Is Seidl's plan optimal for three electrons with a softened Coulomb repulsion?

On a continuous line, the unit cells from x = 0 to 12 have constant densities ρ = A 0.1, B 0.1, C 0.1, D 0.1, E 0.2, F 0.2, G 0.3, H 0.4, J 0.6, K 0.4, L 0.3, M 0.2. Pairs at distance d repel with w = 1/√(d² + 25). V is the least mean repulsion of any plan, a joint distribution of the 3 positions with density ρ.

Bounds on V are rounded outwards (lower ones down, upper ones up), and percentages come from the printed numbers. Numbers after “at least” are rounded down, and those after “within” up, as is the constant κ.

With ∫xρ = 22.1 and ∫x²ρ = 186.60, the mean d² of a pair is at most (186.60 − 488.41/3) ≈ 23.8, which would need a fixed centre of mass. As w is falling and convex in d², V ≥ 0.429.

The running totals of ρ are 0.1, 0.2, 0.3, 0.4, 0.6, 0.8, 1.1, 1.5, 2.1, 2.5, 2.8, 3. Seidl's plan puts particles where they reach t, t + 1 and t + 2, for t uniform in (0, 1), moving linearly through
t | positions | repulsion, at the unrounded positions
0 | 0, 6.67, 8.83 | 0.402
0.1 | 1, 7, 9 | 0.420
0.2 | 2, 7.25, 9.25 | 0.437
0.3 | 3, 7.5, 9.5 | 0.456
0.4 | 4, 7.75, 9.75 | 0.477
0.5 | 4.5, 8, 10 | 0.484
0.6 | 5, 8.17, 10.33 | 0.489
0.8 | 6, 8.5, 11 | 0.499
1 | 6.67, 8.83, 12 | 0.489
Integrating over t gives V ≤ 0.4696509. The plan would be optimal if w were convex in d, but w is concave below d ≈ 3.54. The tangent at d = 6.37 stays under w down to 0, and using it on that stretch makes w convex and gives V ≥ 0.4544285. The two differ because neighbours come within 2.00.

A plan on cell centres becomes a continuous one, with the same distances, when all particles slide together across their cells. This one gives V ≤ 0.4675:
probability | cells | d | repulsion, rounded
0.1 | AJJ | 8, 8, 0 | 0.1060 + 0.1060 + 0.2000 = 0.4120
0.1 | BJK | 7, 8, 1 | 0.1162 + 0.1060 + 0.1961 = 0.4183
0.1 | CJK | 6, 7, 1 | 0.1280 + 0.1162 + 0.1961 = 0.4403
0.1 | DJK | 5, 6, 1 | 0.1414 + 0.1280 + 0.1961 = 0.4655
0.1 | EHL | 3, 6, 3 | 0.1715 + 0.1280 + 0.1715 = 0.4710
0.1 | EJK | 4, 5, 1 | 0.1562 + 0.1414 + 0.1961 = 0.4937
0.2 | FHL | 2, 5, 3 | 0.1857 + 0.1414 + 0.1715 = 0.4986
0.1 | GGM | 0, 5, 5 | 0.2000 + 0.1414 + 0.1414 = 0.4828
0.1 | GHM | 1, 5, 4 | 0.1961 + 0.1414 + 0.1562 = 0.4937

For a lower bound, take any plan and round each coordinate up or down at random, independently and without bias, to a mesh of spacing h. That adds a variance of h²/6 on average, so if w″ ≤ κ the repulsion rises by at most κh²/6 for each pair, or κh²/2 in all. Here w″ peaks at d² = 37.5, and κ = 0.00162 suffices. Whatever the plan, each cell's weight goes equally to its ends, giving node occupations m. So for any potential u on the nodes, the rounded plan costs at least the mesh bound, Σmu + min(repulsion − Σu), minimized over all their configurations. For h = 1, with an optimal u rounded:
x = 0, 1, 2, 3, 4, 5, 6, 7, 8, 9, 10, 11, 12: m = 0.05, 0.1, 0.1, 0.1, 0.15, 0.2, 0.25, 0.35, 0.5, 0.5, 0.35, 0.25, 0.1; u = 0, 0.0191, 0.0396, 0.0632, 0.09, 0.1187, 0.1457, 0.1629, 0.1673, 0.1609, 0.1416, 0.114, 0.0859
Rounded down, Σmu is 0.39362 and the minimum is 0.07100, with particles at 4, 8 and 10.

Finer meshes, with upper bounds from sliding plans across cells of side h (the best of which stands for V in gap/V), give
h | nodes | mesh bound | κh²/2, rounded up | V ≥ | V ≤ | gap/V | time
1 | 13 | 0.4646 | 0.0009 | 0.4637 | 0.4675 | 0.82% | 0.01 s
1/2 | 25 | 0.46573 | 0.00021 | 0.46552 | 0.46639 | 0.19% | <0.01 s
1/4 | 49 | 0.465963 | 0.000051 | 0.465912 | 0.466128 | 0.046% | 0.02 s
1/8 | 97 | 0.466026 | 0.000013 | 0.466013 | 0.466068 | 0.012% | 0.06 s
1/16 | 193 | 0.4660418 | 0.0000032 | 0.4660386 | 0.4660522 | 0.0029% | 0.3 s
1/32 | 385 | 0.4660459 | 0.0000008 | 0.4660451 | 0.4660486 | 0.00075% | 3 s

In the finest mesh plan, particles can coincide, and the centre of mass has variance 0.61, against 1.3 in Seidl's. A particle's mean distance to its nearest neighbour, by its cell, is (uncertified)
cell | A | B | C | D | E | F | G | H | J | K | L | M
Seidl's plan | 6.33 | 5.62 | 4.88 | 4.12 | 3.48 | 2.83 | 2.25 | 2.00 | 2.25 | 2.00 | 2.25 | 2.83
mesh plan | 7.18 | 6.94 | 6.22 | 5.01 | 3.70 | 2.10 | 0.54 | 1.71 | 0.95 | 1.26 | 2.73 | 4.52

The best of these bounds are 0.4660451 ≤ V ≤ 0.4660486, so Seidl's plan is too high by at least 0.77%. Changing the range in w = 1/√(d² + s), and taking the better of the mesh h = 1/16 and the bounds from Seidl's plan:
s | V ≥ | V ≤ | Seidl's plan | which is
2.25 | 0.7992 | 0.7993 | 0.7993 | optimal, as the tangent at d = 1.91 leaves w unchanged at all its distances
9 | 0.628268 | 0.628309 | 0.628790 | too high by at least 0.076%
64 | 0.32943 | 0.32944 | 0.33220 | too high by at least 0.83%
225 | 0.191108 | 0.191110 | 0.192042 | too high by at least 0.48%